Raising a lower bound with batches of operators: 6 electrons in 6 orbitals of vinylcyclopropane with its C1–H6 and C1–H7 bonds stretched to 1.95 Å

Vinylcyclopropane (C₅H₈, SMILES C=CC1CC1, with its heavy atoms numbered from the left), with its C1–H6 and C1–H7 bonds stretched from 1.08 to 1.95 Å. Bond lengths in Å: C1–C2 1.32. We keep 6 electrons in 6 atom-centred combinations of RHF/6-31G orbitals, and freeze the other 32. They are 1 = sp(C1→H6), 2 = s(H6), 3 = pz(C1), 4 = pz(C2), 5 = p(C1), 6 = s(H7).

Let a_p and b_p remove an up and a down electron from orbital p, and E_pq = a_p†a_q + b_p†b_q. Then H = Σ h_pq E_pq + ½ Σ (pq|rs) (E_pq E_rs − δ_qr E_ps) is defined by these rounded integrals, with h_pq = h_qp and (pq|rs) = (qp|rs) = (rs|pq). Any others are set to zero. That can drop small repulsion integrals, apart from their mean field, which we add to h. With that and the rounding, this H is only a model of the active space. Energies are in millihartree.
h11 = −2497, h22 = −1630, h33 = −2224, h44 = −1617, h55 = −2248, h66 = −1630, h12 = −81, h15 = −20, h16 = −67, h25 = 39, h26 = −19, h34 = −131, h56 = −55
(11|11) = 699, (11|22) = 305, (11|33) = 567, (11|44) = 275, (11|55) = 571, (11|66) = 286, (22|22) = 652, (22|33) = 259, (22|44) = 183, (22|55) = 272, (22|66) = 160, (33|33) = 607, (33|44) = 331, (33|55) = 551, (33|66) = 259, (44|44) = 621, (44|55) = 326, (44|66) = 182, (55|55) = 622, (55|66) = 288, (66|66) = 653
(12|12) = 5, (13|13) = 86, (14|14) = 2, (15|15) = 85, (16|16) = 3, (23|23) = 2, (25|25) = 6, (34|34) = 5, (35|35) = 32, (56|56) = 7
(11|12) = −12, (11|15) = −4, (11|16) = −10, (11|25) = 10, (11|26) = 3, (11|34) = −17, (11|56) = −15, (22|12) = −13, (22|15) = −42, (22|26) = 2, (22|34) = −2, (22|56) = −6, (33|12) = −8, (33|16) = −5, (33|25) = 16, (33|26) = 2, (33|34) = −9, (33|56) = −17, (44|12) = −2, (44|15) = −5, (44|25) = 8, (44|34) = −12, (44|56) = −9, (55|12) = −6, (55|15) = 10, (55|16) = −3, (55|25) = 19, (55|26) = 2, (55|34) = −9, (55|56) = −18, (66|15) = 46, (66|16) = −13, (66|25) = 6, (66|26) = 2, (66|34) = −2
(12|25) = −3, (13|14) = −8, (13|23) = 3, (13|35) = 5, (13|36) = 3, (15|16) = −2, (15|25) = 8, (15|56) = 8, (16|56) = 3

E₀ is the lowest energy of this finite-basis H for 6 electrons with total spin 0. ⟨H⟩ is linear in the moments γ_pq = ⟨E_pq⟩ and Γ(pq|rs) = ⟨E_pq E_rs⟩ − δ_qr γ_ps, the spin-free one- and two-electron reduced density matrices (RDMs). As H is real, we can take the state to be real, with γ_pq = γ_qp and Γ(pq|rs) = Γ(rs|pq) = Γ(qp|sr). Minimizing ⟨H⟩ over all values of the moments that meet a chosen set of necessary conditions is a semidefinite program, and gives a lower bound (the variational 2-RDM method, or bootstrap).

Our operators are the excitations E_pq, the triplet excitations M_pq = √6 b_p†a_q, the singlet pairs S_pq = b_q a_p + b_p a_q, the triplet pairs T_pq = √6 a_q a_p, the hole pairs S† and T†, and c_p = √2 a_p and c†. The square roots only clear fractions. Averaging a state over all directions of its spin leaves γ and Γ unchanged, so we always do so, for trial states too. Then γ and Γ determine the averages of our operators' products.

The N-representability conditions that we impose are:
- Sum rules, two for the number of electrons and one for the total spin: Σ γ_pp = 6, Σ_r Γ(pq|rr) = 5γ_pq and Σ_r Γ(pr|rq) = −γ_pq.
- Box bounds: 0 ≤ γ_pp ≤ 2, 0 ≤ Γ(pp|qq) ≤ 4, and any other γ is within ±1 and Γ within ±2.
- ⟨A†A⟩ ≥ 0 for each single operator A above.
- The square O†O has ⟨O†O⟩ ≥ 0 for every real combination O of the operators in a chosen basis, so that their moment matrix ⟨A†B⟩ is positive semidefinite. It has a block for each type of operator, and the constant 1 counts as type E. Complete blocks give the P (S, T), Q (S†, T†) and G (E, M) conditions.

This H is small enough to diagonalize, so we do that first. To make a trial state, we take the main kets of the exact lowest state, and optimize and round their amplitudes. This trial state, which we don't normalize, gives an upper bound. In its kets, pq creates the singlet pair a_p†b_q† + a_q†b_p†, and pp creates a_p†b_p†.
ψ = 50|12 34 56⟩ − 43|11 26 34⟩ + 32|12 33 56⟩ − 29|11 26 44⟩ − 28|11 26 33⟩ + 28|12 44 56⟩ + 27|12 34 66⟩ + 26|11 34 56⟩ − 23|11 25 34⟩ + 23|16 22 34⟩ + 22|15 26 34⟩ + 21|12 33 66⟩ + 20|11 44 56⟩ + 18|16 22 33⟩ − 17|11 25 44⟩ + 17|12 34 55⟩ + 16|11 33 56⟩ + 16|11 34 66⟩ + 16|22 34 56⟩ − 14|11 25 33⟩ + 14|11 34 55⟩ + 14|12 44 66⟩ + 13|22 33 56⟩ + 12|11 44 55⟩ + 12|12 44 55⟩ + 12|15 26 33⟩ + 12|16 22 44⟩ + 12|16 34 55⟩ + 12|26 34 55⟩ + 11|11 22 34⟩ + 11|11 33 66⟩ + 11|12 33 55⟩ + 11|15 26 44⟩ + 11|22 33 66⟩ + 11|22 34 66⟩ − 11|25 34 66⟩ + 10|11 44 66⟩ + 10|15 22 34⟩ − 9|15 34 66⟩ − 9|25 33 66⟩ + 9|26 33 55⟩ + 8|11 22 33⟩ + 8|11 33 55⟩ + 8|16 33 55⟩ + 8|16 44 55⟩ + 8|22 44 56⟩ + 7|11 22 44⟩ + 7|15 22 33⟩ + 7|22 34 55⟩ + 7|26 44 55⟩ + 6|15 22 44⟩ − 6|15 33 66⟩ − 6|25 44 66⟩ − 5|13 25 46⟩ − 5|15 44 66⟩ + 5|22 33 55⟩ + 5|22 44 66⟩ − 4|16 24 35⟩ + 3|13 24 66⟩
Its energy is U ≈ −7725.196, and its correlation energy, counted from the determinant of its most occupied natural orbitals, is 124. The orbitals hold 1.31, 0.99, 1.03, 0.97, 0.71 and 1.00 electrons, each rounded separately. By the gap we mean U minus the lower bound, and by a gain or loss a rise or fall of the lower bound. We also solve with complete blocks beforehand, and use that bound and E₀ to judge our progress and decide when to stop.

We start from the 40 operators that come nearest to annihilating ψ, and add 21 by a quick search that, after each solve, takes the candidate with the highest estimated gain per operator. That gives this basis:
Block E: all but the constant, E16, E23, E26, E31, E32, E34, E36, E41, E43, E51, E53, E54, E62 and E63
Block M: M12, M14, M16, M25, M33, M34, M43, M45, M65
Block S: all but S13, S14, S23, S24, S25, S26, S36, S46 and S56
Block S†: S11†, S13†, S15†, S16†, S22†, S33†, S34†, S35†, S44†, S55†, S66†
Block T: T25, T34, T56
Block T†: T12†, T16†, T34†
Block c†: c1†
The bound is then −7889.5.

For a large molecule, one solve for each operator is too slow, so here we add batches of up to 5. A candidate is an operator or small group that would give its block a negative eigenvalue at the minimizer, and its square is that of the lowest eigenvector. In each round we shortlist up to 80 candidates, by cheap estimates that use ψ. Choices are made before rounding, and ties or very near ties are broken arbitrarily. Gains, losses and computed bounds follow from the rounded gaps, so a very small gain or loss shows as zero. Moments, matrix entries, weights and other diagnostics are each rounded from unrounded values, so they can disagree in the last digits, or show as zero when small. Numbers are computed in floating point unless they are called proved. Proved bounds are rounded outwards, and the windows between them come from the printed numbers, as do percentages. By the minimizer we mean the optimal moments, taken near their analytic centre if they aren't unique.

If a square averages to −v at the minimizer, forcing it up to zero should raise the bound by about kv²/2, where k is its stiffness. A new operator often gains more than that, since it allows other squares too. One extra solve gives the stiffness of every square: 1/k = gᵀ(∇²Φ)⁻¹g, where g is the gradient of that average with respect to the independent moments, and Φ = −μ Σ log det is the interior-point solver's barrier, summed over the blocks and scalar inequalities, at the central path's point with μ = gap/200.

Candidates can overlap, if they push the minimizer the same way. With C_ij = g_iᵀ(∇²Φ)⁻¹g_j, the overlap of two is C_ij/√(C_ii C_jj), and a batch's joint estimate is the maximum of w·v − wᵀCw/2 over weights w ≥ 0. We fill batches in several ways: by violation per operator, by estimate per operator, by whatever adds most to the joint estimate per operator, and by estimate within each of the two most promising blocks, if that gives a full batch that is new. To offset the factors √6, we divide the violations in blocks M, T and T† by 3 before comparing them. We then solve again for each batch and keep the best. The gains of single candidates and pairs are shown only for comparison, and the pairs are mostly those with the lowest and highest overlaps.

The dual solution is a certificate: it writes ⟨H⟩ as the bound plus nonnegative terms, such as weighted squares. A term's slack is its value in ψ, so the slacks add up to the gap and show where the bound, or ψ, falls short. In a tight certificate, an operator's square can therefore have a large weight only if the operator nearly annihilates ψ. A certificate's split into squares isn't unique, so squares that we quote in different places can come from different splits.

Round 1. The gap is 164.3.
Slack in each block or other part of the certificate, leaving out any that rounds to zero: box bounds 33, single operators 27, E 50, M 6, S 19, S† 28, T† 1.
The candidates in any of the batches:
add | lowest eigenvector of the enlarged matrix | eigenvalue −v | eigenvector's square in ψ | k | kv²/2 | gain
E16 | 0.6 E16 − 0.5 E11 − 0.4 E33 + 0.3 E44 + … | −0.37 | 0.22 | 140 | 10 | 16.3
E26 | 0.7 E26 − 0.5 E44 + 0.2 E33 − 0.2 E25 + … | −2.7 | 0.39 | 7.6 | 28 | 11.4
E34 | 0.6 E34 − 0.5 E11 − 0.4 E33 + 0.4 E12 + … | −1.2 | 0.23 | 3.4 | 2.4 | 27.3
E62 | 0.7 E62 − 0.5 E44 + 0.2 E33 + 0.2 E65 + … | −2.8 | 0.38 | 6.9 | 27 | 9.8
M11 | 0.5 M11 − 0.5 M12 + 0.5 M34 − 0.4 M16 + … | −1.1 | 0.18 | 33 | 20 | 19.5
M31, M41 | 0.8 M41 + 0.7 M31 + … | −1.5 | 0.16 | 35 | 39 | 19.6
M42, M46 | 0.7 M42 + 0.7 M46 − 0.04 M14 + … | −3.3 | 1.3 | 2.0 | 11 | 5.5
S26 | 0.7 S26 + 0.5 S66 + 0.4 S22 − 0.3 S11 + … | −2.4 | 0.14 | 1.1 | 3.2 | 5.9
S14† | 0.9 S13† − 0.5 S14† + 0.03 S35† | −0.24 | 0.57 | 120 | 3.5 | 5.5
S26† | 0.7 S26† + 0.4 S66† − 0.4 S11† + 0.4 S22† + … | −1.9 | 0.40 | 1.5 | 2.7 | 5.1
T13, T14 | 0.7 T13 − 0.7 T14 | −0.82 | 0.16 | 170 | 57 | 23.1
T16 | 0.8 T56 + 0.6 T16 + 0.1 T34 + 0.05 T25 | −0.35 | 0.14 | 19 | 1.2 | 1.2
T23, T36 | 0.8 T36 − 0.7 T23 | −1.2 | 1.2 | 4.4 | 3.2 | 2.8
Some pairs of them:
one | other | overlap | gain from both
E26 | E62 | 0.81 | 27.8
E62 | S26 | 0.12 | 17.5
S26 | S26† | 0.93 | 9.7
S14† | T13, T14 | −0.27 | 25.8
The batches:
filled by | candidates | sum of estimates | joint estimate | gain
most violated | E62; E26; S26; S26†; E34 | 63.3 | 36 | 73.9
highest estimates | E26; T13, T14; E62; M11 | 132 | 102 | 62.0
best joint estimate | E26; T13, T14; S14†; E16 | 98.5 | 112 | 54.4
block T only | T13, T14; T23, T36; T16 | 61.4 | 61 | 37.2
block M only | M11; M31, M41; M42, M46 | 70 | 53 | 44.3
We keep E26, E34, E62, S26 and S26†. The operator E34 − E33 takes an electron from the antibonding combination of pz(C2) and pz(C1), φ4 − φ3 (where φ_p is orbital p), which holds only 0.09 electrons. So its square averages to only 0.23 in ψ, against 1.7 for E34 alone. The new certificate has E34 in the square of E33 − 0.95 E34 + 0.77 E11 − 0.67 E44 + …, with weight 17, and its cross terms with E34 supply −26 of the coefficient −34 of Γ(11|34) in ⟨H⟩.

Round 2. The gap is 90.4.
The off-diagonal moments that lower the minimizer's energy most, relative to ψ, are Γ(13|31) = −0.88 (−0.71 in ψ; coefficient 86 in ⟨H⟩, counting every term with this moment), γ16 = 0.60 (0.50 in ψ; coefficient −134 in ⟨H⟩) and Γ(15|51) = −0.67 (−0.53 in ψ; coefficient 85 in ⟨H⟩).
The candidates in any of the batches:
add | eigenvector | −v | in ψ | k | kv²/2 | gain
E16 | 0.6 E16 + 0.5 E34 − 0.4 E33 − 0.3 E11 + … | −1.0 | 0.11 | 18 | 9.0 | 21.0
E41 | 0.8 E46 − 0.6 E41 + 0.3 E42 − 0.04 E45 + … | −0.54 | 0.15 | 31 | 4.5 | 5.1
E43 | 0.6 E43 + 0.6 E61 − 0.4 E66 − 0.3 E44 + … | −0.62 | 0.36 | 10 | 1.9 | 9.2
E63 | 0.7 E13 + 0.5 E63 − 0.4 E64 + 0.1 E24 + … | −0.62 | 0.13 | 1.8 | 0.3 | 3.8
M11 | 0.6 M12 − 0.5 M11 + 0.5 M43 + 0.4 M33 + … | −0.45 | 0.12 | 48 | 4.9 | 8.9
M44 | 0.6 M44 − 0.4 M16 + 0.4 M33 − 0.4 M25 + … | −0.34 | 0.14 | 32 | 1.8 | 2.9
M56 | 0.6 M33 − 0.6 M34 − 0.4 M16 − 0.3 M56 + … | −0.16 | 0.16 | 29 | 0.4 | 1.6
M61, M66 | 0.6 M33 − 0.5 M61 + 0.4 M43 + 0.4 M66 + … | −1.1 | 0.31 | 7.5 | 4.5 | 7.2
M63 | 0.7 M63 + 0.7 M14 + … | −0.90 | 0.57 | 11 | 4.5 | 3.6
S12† | 0.6 S12† + 0.5 S11† − 0.4 S15† + 0.4 S33† + … | −0.51 | 0.046 | 66 | 8.6 | 11.0
S14† | 0.9 S13† + 0.4 S14† + 0.08 S35† | −0.20 | 0.054 | 30 | 0.6 | 3.4
S23† | 0.8 S13† + 0.4 S23† − 0.3 S35† | −0.15 | 0.083 | 77 | 0.9 | 2.0
S36† | 0.8 S13† + 0.4 S36† + 0.4 S35† | −0.26 | 0.085 | 66 | 2.2 | 2.9
S46† | 0.7 S46† − 0.7 S13† − 0.2 S35† | −0.77 | 0.11 | 43 | 13 | 11.1
Some pairs of them:
one | other | overlap | gain from both
E16 | E43 | 0.74 | 24.6
E16 | M44 | 0.01 | 21.3
M56 | S46† | −0.29 | 13.4
M63 | S46† | 0.83 | 11.1
The batches:
filled by | candidates | sum of estimates | joint estimate | gain
most violated | E16; S46†; E43; E63; E41 | 28.7 | 15 | 25.6
highest estimates | S46†; E16; S12†; M11; E41 | 40.0 | 28 | 39.9
best joint estimate | S46†; S12†; M11; E16; M56 | 35.9 | 29 | 40.0
block S† only | S46†; S12†; S36†; S23†; S14† | 25.3 | 23 | 26.6
block M only | M11; M63; M61, M66; M44 | 15.7 | 13 | 18.0
We keep E16, M11, M56, S12† and S46†.

Round 3. The gap is 50.4.
Terms with most slack, taking at most one from each block: the square of E66 − 0.89 E11 + 0.84 E22 − 0.8 E55 + … with weight 52 has 7; the square of M33 − 0.77 M34 + 0.74 M43 − 0.25 M11 + … with weight 44 has 4.1.
Off the diagonal, the energy is lowered most by Γ(13|31) = −0.81 (−0.71 in ψ; coefficient 86 in ⟨H⟩), Γ(35|53) = −0.66 (−0.40 in ψ; coefficient 32 in ⟨H⟩), Γ(13|13) = −0.05 (0.00 in ψ; coefficient 86 in ⟨H⟩) and Γ(15|51) = −0.57 (−0.53 in ψ; coefficient 85 in ⟨H⟩).
The candidates in any of the batches:
add | eigenvector | −v | in ψ | k | kv²/2 | gain
E43 | 0.5 E43 − 0.4 E44 + 0.4 E16 + 0.3 E65 + … | −0.43 | 0.14 | 9.2 | 0.9 | 3.7
M21 | 0.4 M21 − 0.4 M16 − 0.4 M25 + 0.4 M11 + … | −0.12 | 0.14 | 42 | 0.3 | 0.6
M44 | 0.5 M44 + 0.5 M12 + 0.4 M33 + 0.4 M16 + … | −0.071 | 0.065 | 47 | 0.1 | 0.2
M52 | 0.6 M12 + 0.6 M34 − 0.3 M33 − 0.2 M52 + … | −0.065 | 0.10 | 95 | 0.2 | 0.3
M55 | 0.5 M55 + 0.4 M65 − 0.4 M56 − 0.4 M25 + … | −0.37 | 0.12 | 58 | 4.0 | 4.7
M66 | 0.5 M66 − 0.4 M65 + 0.4 M16 + 0.4 M56 + … | −0.33 | 0.10 | 7.3 | 0.4 | 4.0
S24, S46 | 0.6 S35 − 0.6 S46 + 0.5 S24 + 0.2 S45 | −0.18 | 0.079 | 55 | 0.9 | 1.4
S56 | 0.7 S55 − 0.6 S56 − 0.3 S26 + 0.3 S66 + … | −0.24 | 0.092 | 8.8 | 0.3 | 3.4
S24† | 0.6 S35† − 0.6 S46† + 0.5 S24† + 0.2 S13† | −0.13 | 0.12 | 50 | 0.4 | 0.6
S25† | 0.6 S25† + 0.4 S26† − 0.4 S55† − 0.3 S11† + … | −0.22 | 0.11 | 1.3 | <0.1 | 2.8
S36† | 0.7 S13† + 0.5 S36† + 0.4 S46† + 0.3 S35† | −0.24 | 0.14 | 1.8 | 0.1 | 1.1
S56† | 0.5 S56† + 0.4 S55† + 0.4 S66† − 0.4 S26† + … | −0.24 | 0.088 | 1.3 | <0.1 | 3.6
T12 | 0.8 T25 + 0.6 T12 − 0.07 T56 + 0.04 T34 | −0.081 | 0.018 | 57 | 0.2 | 0.2
T25† | 0.9 T12† + 0.4 T25† + 0.07 T16† + 0.04 T34† | −0.10 | 0.017 | 78 | 0.4 | 0.7
T35†, T36†, T45† | 0.7 T35† + 0.6 T45† + 0.4 T36† | −0.16 | 0.30 | 17 | 0.2 | 0.2
T56† | 0.8 T16† + 0.5 T56† + 0.2 T12† + … | −0.10 | 0.012 | 57 | 0.3 | 0.4
Some pairs of them:
one | other | overlap | gain from both
E43 | T56† | 0.04 | 4.4
M66 | S36† | 0.93 | 5.1
S56 | S56† | 0.95 | 7.2
T25† | T56† | −0.78 | 3.1
The batches:
filled by | candidates | sum of estimates | joint estimate | gain
most violated | E43; S56; S36†; S56†; S25† | 1.3 | 1.1 | 12.6
highest estimates | M55; E43; S24, S46; S24† | 6.2 | 5.5 | 8.5
best joint estimate | M55; E43; T12; T56†; T25† | 5.8 | 8.7 | 12.7
block M only | M55; M66; M21; M52; M44 | 5.0 | 4.2 | 13.8
block T† only | T25†; T56†; T35†, T36†, T45† | 0.9 | 3.1 | 3.2
We keep M21, M44, M52, M55 and M66. The new certificate has M66 in the square of M66 + 0.77 M11 − 0.57 M12 − 0.38 M65 + …, with weight 17, and its cross terms with M66 supply −39 of the coefficient −110 of γ56 in ⟨H⟩.

Round 4. The gap is 36.6.
Slack by part: E 16.1, M 6.2, S 5.6, S† 7.1, T† 1.6.
Terms with most slack: the square of E11 − 0.78 E66 − 0.72 E22 + 0.66 E33 + … with weight 54 has 7; the square of M33 − 0.78 M34 + 0.69 M43 − 0.29 M11 + … with weight 43 has 4.0.
Off the diagonal, the energy is lowered most by Γ(13|31) = −0.79 (−0.71 in ψ; coefficient 86 in ⟨H⟩), Γ(15|15) = −0.18 (−0.11 in ψ; coefficient 85 in ⟨H⟩) and Γ(13|13) = −0.05 (0.00 in ψ; coefficient 86 in ⟨H⟩).
The candidates in any of the batches:
add | eigenvector | −v | in ψ | k | kv²/2 | gain
E23 | 0.6 E24 + 0.5 E14 − 0.4 E23 − 0.4 E13 + … | −0.089 | 0.026 | 8.4 | <0.1 | 0.6
E36 | 0.8 E35 + 0.4 E45 − 0.4 E36 − 0.2 E46 + … | −0.048 | 0.018 | 12 | <0.1 | 0.1
E43 | 0.5 E43 + 0.4 E16 − 0.4 E44 + 0.3 E26 + … | −0.41 | 0.11 | 11 | 0.9 | 4.9
E51 | 0.6 E15 + 0.5 E51 + 0.4 E61 + 0.3 E26 + … | −0.11 | 0.065 | 3.1 | <0.1 | 2.8
E63 | 0.5 E13 − 0.5 E64 − 0.5 E14 + 0.5 E63 + … | −0.10 | 0.026 | 6.4 | <0.1 | 0.6
M62 | 0.6 M43 − 0.5 M62 − 0.3 M65 − 0.3 M52 + … | −0.45 | 0.087 | 0.052 | <0.1 | 1.2
M63, M64 | 0.6 M64 + 0.6 M14 − 0.5 M63 − 0.04 M45 | −0.30 | 0.26 | 14 | 0.6 | 0.6
S13 | 0.8 S35 − 0.6 S45 + 0.3 S13 | −0.017 | 0.088 | 0.41 | <0.1 | 0.0
S14† | 0.9 S13† + 0.4 S14† + 0.2 S35† + 0.2 S46† | −0.13 | 0.11 | 4.1 | <0.1 | 0.8
S24† | 0.6 S13† + 0.5 S35† + 0.5 S24† − 0.4 S46† | −0.058 | 0.20 | 89 | 0.1 | 0.2
S25† | 0.6 S11† − 0.5 S25† + 0.3 S55† + 0.3 S16† + … | −0.18 | 0.057 | 2.5 | <0.1 | 1.7
S36† | 0.7 S13† + 0.5 S36† + 0.3 S35† + 0.3 S46† | −0.23 | 0.10 | 71 | 1.9 | 2.2
S56† | 0.6 S11† + 0.5 S56† + 0.4 S55† + 0.3 S66† + … | −0.23 | 0.035 | 1.7 | <0.1 | 2.2
T25† | 0.9 T12† + 0.3 T25† + 0.2 T16† + 0.1 T34† | −0.050 | 0.019 | 390 | 0.5 | 0.6
T56† | 0.8 T16† + 0.4 T12† + 0.4 T56† − 0.08 T34† | −0.041 | 0.021 | 260 | 0.2 | 0.3
Some pairs of them:
one | other | overlap | gain from both
E23 | E63 | −0.80 | 2.0
E23 | S56† | 0.01 | 3.0
E43 | E51 | 0.80 | 7.8
M63, M64 | S36† | 0.87 | 2.2
The batches:
filled by | candidates | sum of estimates | joint estimate | gain
most violated | E43; S56†; S36†; S25†; M62 | 2.8 | 2.6 | 11.1
highest estimates | S36†; E43; T25†; M63, M64 | 3.9 | 2.9 | 7.0
best joint estimate | S36†; E43; T25†; S13; T56† | 3.5 | 3.4 | 7.3
block S† only | S36†; S24†; S56†; S25†; S14† | 2.0 | 2.5 | 8.0
block E only | E43; E23; E63; E51; E36 | 0.9 | 1.2 | 9.9
We keep E43, M62, S25†, S36† and S56†. The operator E43 − E44 takes an electron from the antibonding combination of pz(C1) and pz(C2), φ3 − φ4, which holds only 0.09 electrons. So its square averages to only 0.26 in ψ, against 1.7 for E43 alone. The new certificate has E43 in the square of E44 + 0.41 E34 − 0.38 E11 − 0.34 E43 + …, with weight 97, and its cross terms with E43 supply −66 of the coefficient −262 of γ34 in ⟨H⟩.

Round 5. The gap is 25.54.
Slack by part: E 11.2, M 6.0, S 4.0, S† 3.7, T 0.1, T† 0.5.
Terms with most slack: the square of E22 − 0.78 E11 − 0.71 E33 − 0.56 E55 + … with weight 69 has 3.3; the square of M33 − 0.77 M34 + 0.63 M43 − 0.39 M11 + … with weight 27 has 3.0.
Off the diagonal, the energy is lowered most by Γ(13|31) = −0.83 (−0.71 in ψ; coefficient 86 in ⟨H⟩), Γ(13|13) = −0.05 (0.00 in ψ; coefficient 86 in ⟨H⟩) and Γ(15|66) = −0.074 (−0.053 in ψ; coefficient 92 in ⟨H⟩).
The candidates in any of the batches:
add | eigenvector | −v | in ψ | k | kv²/2 | gain
E23 | 0.5 E24 − 0.5 E13 − 0.4 E23 + 0.4 E14 + … | −0.089 | 0.042 | 70 | 0.28 | 1.33
E31 | 0.5 E46 + 0.5 E35 − 0.4 E14 + 0.4 E31 + … | −0.031 | 0.087 | 13 | 0.01 | 0.07
E51 | 0.5 E15 + 0.4 E51 + 0.3 E11 + 0.3 E61 + … | −0.026 | 0.086 | 200 | 0.07 | 0.54
E53 | 0.5 E64 + 0.5 E13 + 0.4 E35 + 0.4 E53 + … | −0.053 | 0.064 | 82 | 0.12 | 0.22
E63 | 0.5 E64 + 0.5 E46 + 0.5 E35 − 0.4 E63 + … | −0.051 | 0.057 | 5.7 | 0.01 | 0.14
M13, M23, M24 | 0.6 M14 − 0.5 M23 + 0.5 M24 − 0.4 M13 + … | −0.20 | 0.068 | 36 | 0.72 | 0.66
M26 | 0.6 M34 + 0.5 M26 − 0.4 M33 − 0.3 M43 + … | −0.11 | 0.075 | 22 | 0.13 | 0.31
M61 | 0.5 M65 − 0.5 M34 + 0.4 M61 − 0.3 M44 + … | −0.088 | 0.047 | 88 | 0.34 | 0.98
S25 | 0.6 S25 + 0.5 S33 − 0.4 S34 + 0.3 S55 + … | −0.14 | 0.040 | 22 | 0.22 | 0.45
S56 | 0.6 S56 − 0.4 S33 + 0.4 S34 − 0.3 S55 + … | −0.18 | 0.041 | 25 | 0.41 | 0.96
S14† | 0.8 S13† + 0.5 S14† + 0.4 S46† + 0.2 S36† + … | −0.060 | 0.062 | 58 | 0.10 | 0.36
S23† | 0.9 S13† + 0.3 S36† + 0.3 S23† + 0.1 S35† + … | −0.031 | 0.074 | 830 | 0.40 | 0.49
T16 | 0.9 T56 + 0.4 T16 + 0.3 T34 + 0.1 T25 | −0.016 | 0.014 | 180 | 0.02 | 0.04
T25† | 0.9 T12† + 0.3 T25† + 0.2 T16† + 0.05 T34† | −0.036 | 0.018 | 580 | 0.38 | 0.39
Some pairs of them:
one | other | overlap | gain from both
E31 | S14† | −0.83 | 0.70
E53 | S56 | 0.48 | 1.14
E63 | S56 | 0.22 | 0.99
M26 | S23† | 0.55 | 0.61
The batches:
filled by | candidates | sum of estimates | joint estimate | gain
most violated | S56; S25; E23; S14†; E53 | 1.13 | 0.74 | 2.78
highest estimates | S56; S23†; T25†; M61; E23 | 1.81 | 1.7 | 3.67
best joint estimate | S56; S23†; M61; T16; T25† | 1.55 | 1.7 | 3.00
block M only | M61; M13, M23, M24; M26 | 1.19 | 1.3 | 2.42
block E only | E23; E53; E51; E63; E31 | 0.49 | 1.1 | 3.23
We keep E23, M61, S56, S23† and T25†. The operator E23 − E24 takes an electron from the antibonding combination of pz(C1) and pz(C2), φ3 − φ4, which holds only 0.09 electrons. So its square averages to only 0.10 in ψ, against 0.57 for E23 alone. The new certificate has E23 in the square of E13 − 0.94 E24 + 0.8 E23 − 0.73 E14 + …, with weight 8.7.

Round 6. The gap is 21.87.
The candidates in any of the batches:
add | eigenvector | −v | in ψ | k | kv²/2 | gain
E32 | 0.7 E42 + 0.5 E45 + 0.4 E32 − 0.3 E46 + … | −0.014 | 0.037 | 240 | 0.02 | 0.04
E36 | 0.6 E46 − 0.6 E24 + 0.4 E36 + 0.3 E23 + … | −0.047 | 0.035 | 66 | 0.07 | 0.39
E51 | 0.6 E66 + 0.5 E15 − 0.4 E22 + 0.3 E51 + … | −0.0085 | 0.0060 | 1400 | 0.05 | 0.39
E53 | 0.5 E46 + 0.4 E35 − 0.4 E64 − 0.4 E53 + … | −0.035 | 0.067 | 250 | 0.15 | 0.27
E63 | 0.6 E13 − 0.4 E64 + 0.4 E63 − 0.3 E42 + … | −0.040 | 0.046 | 300 | 0.24 | 0.43
S25 | 0.5 S25 + 0.5 S55 − 0.4 S44 + 0.4 S22 + … | −0.037 | 0.032 | 210 | 0.14 | 0.27
S24† | 0.6 S46† − 0.5 S24† − 0.5 S23† + 0.4 S36† + … | −0.055 | 0.041 | 190 | 0.29 | 0.32
S45† | 0.6 S46† + 0.5 S35† + 0.4 S45† + 0.4 S36† + … | −0.064 | 0.035 | 2.5 | 0.01 | 0.55
T12 | 0.8 T25 + 0.5 T12 − 0.3 T34 + 0.08 T56 | −0.027 | 0.0081 | 340 | 0.12 | 0.15
T56† | 0.7 T16† + 0.5 T34† + 0.5 T56† − 0.09 T25† + … | −0.053 | 0.011 | 160 | 0.22 | 0.34
Some pairs of them:
one | other | overlap | gain from both
E36 | E63 | 0.72 | 0.71
E36 | S25 | 0.55 | 0.70
E53 | S45† | −0.48 | 0.91
The batches:
filled by | candidates | sum of estimates | joint estimate | gain
most violated | S45†; S24†; E36; E63; S25 | 0.75 | 0.46 | 1.74
highest estimates | S24†; E63; T56†; E53; S25 | 1.04 | 0.84 | 1.49
best joint estimate | S24†; T56†; E63; E53; T12 | 1.02 | 0.91 | 1.29
block E only | E63; E53; E36; E51; E32 | 0.53 | 0.38 | 1.59
We keep E36, E63, S25, S24† and S45†. The operator E63 − E64 takes an electron from the antibonding combination of pz(C1) and pz(C2), φ3 − φ4, which holds only 0.09 electrons. So its square averages to only 0.10 in ψ, against 0.56 for E63 alone. The new certificate has E63 in the square of E46 + 0.79 E35 − 0.67 E64 + 0.51 E63 + 0.37 E13 + …, with weight 9.3, and its cross terms with E63 supply 3.6 of the coefficient 6 of Γ(13|36) in ⟨H⟩.

Round 7. The gap is 20.13.
The candidates in any of the batches:
add | eigenvector | −v | in ψ | k | kv²/2 | gain
E31 | 0.5 E13 − 0.4 E14 + 0.4 E46 + 0.3 E31 + … | −0.015 | 0.050 | 11 | <0.01 | 0.33
E32, E41 | 0.6 E46 + 0.5 E42 + 0.3 E32 + 0.3 E36 + … | −0.029 | 0.029 | 250 | 0.11 | 0.24
E51 | 0.6 E15 + 0.5 E66 + 0.3 E51 − 0.3 E22 + … | −0.013 | 0.010 | 1300 | 0.11 | 0.58
E53 | 0.7 E13 − 0.4 E46 + 0.4 E53 + 0.3 E64 + … | −0.027 | 0.056 | 330 | 0.12 | 0.34
E53, E54 | 0.6 E53 + 0.5 E13 − 0.4 E54 + 0.2 E63 + … | −0.058 | 0.041 | 0.33 | <0.01 | 1.01
M15 | 0.6 M15 + 0.4 M34 + 0.4 M43 + 0.4 M66 + … | −0.090 | 0.036 | 0.052 | <0.01 | 0.54
M26 | 0.7 M43 − 0.5 M44 − 0.3 M26 + 0.3 M34 + … | −0.016 | 0.049 | 320 | 0.04 | 0.10
S14† | 0.7 S13† + 0.4 S14† + 0.4 S24† + 0.3 S46† + … | −0.042 | 0.035 | 9.1 | 0.01 | 0.92
T12 | 0.6 T25 − 0.6 T34 + 0.4 T12 + … | −0.022 | 0.0094 | 330 | 0.08 | 0.07
T16 | 0.7 T34 + 0.6 T56 + 0.4 T16 − 0.1 T25 | −0.052 | 0.020 | 190 | 0.26 | 0.18
T56† | 0.7 T16† + 0.5 T34† + 0.5 T56† − 0.1 T25† + … | −0.066 | 0.011 | 220 | 0.48 | 0.52
Some pairs of them:
one | other | overlap | gain from both
E31 | E53, E54 | 1.00 | 1.29
E32, E41 | M26 | −0.12 | 0.37
E53, E54 | M15 | 1.00 | 1.49
T12 | T56† | 0.35 | 0.54
The batches:
filled by | candidates | sum of estimates | joint estimate | gain
most violated | S14†; M15; E53, E54; T56† | 0.49 | 0.50 | 2.62
highest estimates | T56†; T16; E53; E51; T12 | 1.05 | 0.69 | 1.15
best joint estimate | T56†; E53; E51; M26; S14† | 0.76 | 0.72 | 2.14
block E only | E53; E51; E32, E41; E31 | 0.34 | 0.30 | 2.08
We keep E53, E54, M15, S14† and T56†. The operator E54 − E53 takes an electron from the antibonding combination of pz(C2) and pz(C1), φ4 − φ3, which holds only 0.09 electrons. So its square averages to only 0.11 in ψ, against 0.67 for E54 alone. The new certificate has E54 in the square of E35 − 0.89 E53 + 0.71 E46 + 0.7 E54 + …, with weight 13.

With 35 operators added, the bound is −7742.71 and the gap is 17.51. We stop here, because little is left to gain in this way.

To judge what completing one block would gain, we can add up kv²/2 over the negative eigenvectors that it would have at the last minimizer:
block | lowest eigenvalue | Σ kv²/2 | gain
E | −0.045 | 0.57 | 0.87
M | −0.091 | 0.34 | 0.53
S | −0.067 | 0.72 | 0.80
T | −0.042 | 0.17 | 0.20
T† | −0.013 | 0.09 | 0.14
Completing every block, which gives all of P, Q and G, would leave a gap of 15.67. Adding the T1 and T2 conditions as well, ⟨O†O + OO†⟩ ≥ 0 for every cubic O, would leave 4.66.

The sum-of-squares certificate for the conditions that we chose, rounded to rational numbers and verified in exact arithmetic, proves E₀ ≥ −7742.71. These are some of its main squares:
weight | operator | slack
211 | E66 + 0.29 E15 − 0.27 E33 − 0.27 E22 + … | 1.5
196 | E22 − 0.37 E33 − 0.28 E44 + 0.27 E12 + … | 1.5
125 | E44 − 0.54 E11 + 0.44 E34 − 0.37 E55 + … | 0.9
29 | M34 − 0.71 M33 + 0.17 M12 + 0.16 M16 + … | 1.3
26 | S34 − 0.77 S33 − 0.76 S44 − 0.3 S55 + … | 1.6
24 | M66 + 0.52 M33 + 0.5 M55 + 0.48 M11 + … | 0.4
The sum E33 + E44 counts the electrons in pz(C1) and pz(C2) together, and that number fluctuates much less than its parts: its variance is 0 in ψ, against 0.31 for E33 alone.

With the trial state, we have proved −7742.71 ≤ E₀ ≤ −7725.19, a window of 17.52, or 14% of ψ's correlation energy. Our earlier diagonalization gave E₀ ≈ −7729.42, so the lower bound is off by 13.29 and the upper by 4.23.